Onsager's bound for 30 line charges in a round harmonic trap

30 classical line charges (or point vortices) move in a plane, each of charge q = 1. A pair at distance r has the energy −qq′ ln r, and the trap gives each particle ρ²/2, where ρ is its distance from the centre. A charge 5 of the same sign is fixed at the centre. Enclose the lowest energy E₀.

Bounds are rounded outwards (lower ones down, upper ones up). Gaps come from the printed bounds.

Onsager's idea is to smear each charge over a disc of radius a. By Newton's theorem that can only lower the repulsions, and it adds the self-energy q²(1/8 − ½ ln a). The result is a charged fluid, whose energy is convex in its density, so it can't lie below the fluid's equilibrium.

The fluid. A layer that encloses the charge y balances at ρ² = y, and adds (y/2)(1 − ln y) per unit charge, whose integral is y²(3/8 − ¼ ln y). Here y runs from 5 to 35, so ρ runs from 2.2361 to 5.9161 and the energy is −628.7664.

Smearing also raises a particle's trap energy by (1/4)qa². The two costs are least at a² = q, when the disc has the fluid's density, and then total q²(3/8 − ½ ln a). So a = 1, and with the unrounded a each particle costs 0.375. Subtracting 11.2500 gives E₀ ≥ −640.017.

The best of 300 numerical descents gives −640.017 ≤ E₀ ≤ −639.837. Its particles lie at these ρ:
fluid | crystal | 2a | median distance to the nearest particle
2.24–5.92 | 12 at 3.24–3.25, 18 at 5.04–5.07 | 2.00 | 1.75

Overlapping discs account for 20.9% of the gap (uncertified, from unrounded values): 48 pairs within 2.00, the closest at 1.68. The rest is the smeared crystal's energy above the fluid's. Relative to Σq² = 30, the gap is 0.60%. Other shapes, each at its best size, do no better:
smearing | lower bound | gap
hollow rings | −641.47 | 5.4%
Gaussian clouds | −640.596 | 2.5%